Critical couplings of the tail 1/r^(7/2) outside a hard core, from Birman–Schwinger traces

In the continuum in three dimensions, H = −∇² − g v(r) (ħ = 1, mass ½), with v(r) = 1/r^(7/2) outside a hard core at r = 1, where the wavefunction vanishes. Bound states with ℓ = 0 appear at couplings g₁ < g₂ < …. Bound the first two from the sums Tₙ = Σⱼ gⱼ⁻ⁿ, then repeat for ℓ = 1 and for ℓ = 2.

Bounds are rounded outwards (lower ones down, upper ones up). Percentages come from the printed numbers.

At zero energy the decaying radial function is f/r, with f″ = −g v f and f(∞) = 1. It fits the core when the Jost function D(g) = f(1) vanishes. In f = Σ(−g)ⁿfₙ, with f₀ = 1, the step from v fₙ to fₙ₊₁ turns r^(−p) into r^(2−p)/((p − 2)(p − 1)). With D = Σ(−g)ⁿdₙ:

v f₀ = 1/r^(7/2)
f₁ = 4/(15r^(3/2))
d₁ = 4/15 ≈ 0.2666667
v f₁ = 4/(15r⁵)
f₂ = 1/(45r³)
d₂ = 1/45 ≈ 0.02222222
v f₂ = 1/(45r^(13/2))
f₃ = 4/(4455r^(9/2))
d₃ = 4/4455 ≈ 0.0008978676
v f₃ = 4/(4455r⁸)
f₄ = 2/(93555r⁶)
d₄ = 2/93555 ≈ 0.00002137780
d₅ = 8/23856525, d₆ = 4/1073543625

Decimals are shown rounded, and later steps use unrounded values. D is the determinant Π(1 − g/gⱼ) of a positive kernel, so T₁ = d₁, T₂ = d₁T₁ − 2d₂, and so on by Newton's identities:

T₂ = 16/225 − 2/45 = 2/75 ≈ 0.02666667
T₃ = 8/1125 − 4/675 + 4/1485 = 16/4125 ≈ 0.003878788
T₄ = 64/61875 − 2/3375 + 16/66825 − 8/93555 = 86/144375 ≈ 0.0005956710
T₅ ≈ 0.00009256939, T₆ ≈ 0.00001442767

Positivity means Tₙ^(−1/n) < g₁ < Tₙ₋₁/Tₙ. By Bonferroni's inequalities, the first zero of D cut off at order n is a lower bound for odd n and an upper one for even n. A validated node count gives 6.409545 < g₁ < 6.409546, and brackets give each printed bound's relative error, from the middle of that interval.

n | Tₙ^(−1/n) | Tₙ₋₁/Tₙ | zero at order n
1 | 3.75 (41%) | none | 3.75 (41%)
2 | 6.12 (4.5%) | 10.00 (56%) | none
3 | 6.364 (0.71%) | 6.88 (7.3%) | 6.06 (5.5%)
4 | 6.4010 (0.13%) | 6.52 (1.7%) | 6.459 (0.77%)
5 | 6.4077 (0.029%) | 6.435 (0.40%) | 6.4061 (0.054%)
6 | 6.40915 (0.0062%) | 6.4162 (0.10%) | 6.40973 (0.0029%)

Four traces also define a 2×2 Ritz problem, (T₁ − gT₂)(T₃ − gT₄) = (T₂ − gT₃)², or g² − 66g + 385 = 0. Its roots G₁ ≈ 6.467002 and G₂ ≈ 59.533 give g₁ ≤ 6.468, 1.9 times closer than T₃/T₄, and g₂ ≤ 59.6. Taking G₂⁻⁴ ≈ 7.96×10⁻⁸ out of T₄ raises that trace's bound from 6.40100 to g₁ ≥ 6.40122, which removes 2.6% of its error. Taking G₁⁻² ≈ 0.023911 out of T₂ gives g₂ ≥ 19.0, which is 21% below the node count's g₂ ≈ 23.987.

For ℓ = 1, the divisor is (p − 2)(p + 1):
v f₀ = 1/r^(7/2)
f₁ = 4/(27r^(3/2))
d₁ = 4/27 ≈ 0.1481481
v f₁ = 4/(27r⁵)
f₂ = 2/(243r³)
d₂ = 2/243 ≈ 0.008230453
v f₂ = 2/(243r^(13/2))
f₃ = 8/(32805r^(9/2))
d₃ = 8/32805 ≈ 0.0002438653
v f₃ = 8/(32805r⁸)
f₄ = 4/(885735r⁶)
d₄ = 4/885735 ≈ 4.516023×10⁻⁶
T₂ = 16/729 − 4/243 = 4/729 ≈ 0.005486968
T₃ = 16/19683 − 8/6561 + 8/10935 = 32/98415 ≈ 0.0003251537
T₄ = 128/2657205 − 8/177147 + 32/885735 − 16/885735 = 56/2657205 ≈ 0.00002107478
Then g² − 135g + 3645/2 = 0, so 14.759 ≤ g₁ ≤ 15.22 and, from T₂, 29.2 ≤ g₂ ≤ 119.8.

For ℓ = 2, the divisor is (p − 2)(p + 3):
v f₀ = 1/r^(7/2)
f₁ = 4/(39r^(3/2))
d₁ = 4/39 ≈ 0.1025641
v f₁ = 4/(39r⁵)
f₂ = 1/(234r³)
d₂ = 1/234 ≈ 0.004273504
v f₂ = 1/(234r^(13/2))
f₃ = 2/(20007r^(9/2))
d₃ = 2/20007 ≈ 0.00009996501
v f₃ = 2/(20007r⁸)
f₄ = 1/(660231r⁶)
d₄ = 1/660231 ≈ 1.514621×10⁻⁶
T₂ = 16/1521 − 1/117 = 1/507 ≈ 0.001972387
T₃ = 4/19773 − 2/4563 + 2/6669 = 8/125229 ≈ 0.00006388297
T₄ = 32/4883931 − 1/118638 + 8/780273 − 4/660231 = 83/35815494 ≈ 2.317433×10⁻⁶
Then g² − 228g + 5434 = 0, so 25.63 ≤ g₁ ≤ 27.1 and, from T₃, 42.2 ≤ g₂ ≤ 201.

In these two cases node counts give g₁ ≈ 14.836 and 25.905, and g₂ ≈ 39.853 and 58.516, so g₂/g₁ goes from 3.74 to 2.69 and 2.26. Bargmann's 1/T₁ now falls short of g₁ by 55% and 62%, and T₂^(−1/2) by 9.0% and 13%. These intervals don't order the second ℓ = 0 level and the first ℓ = 2 level, which the node count puts at g ≈ 23.987 and 25.905.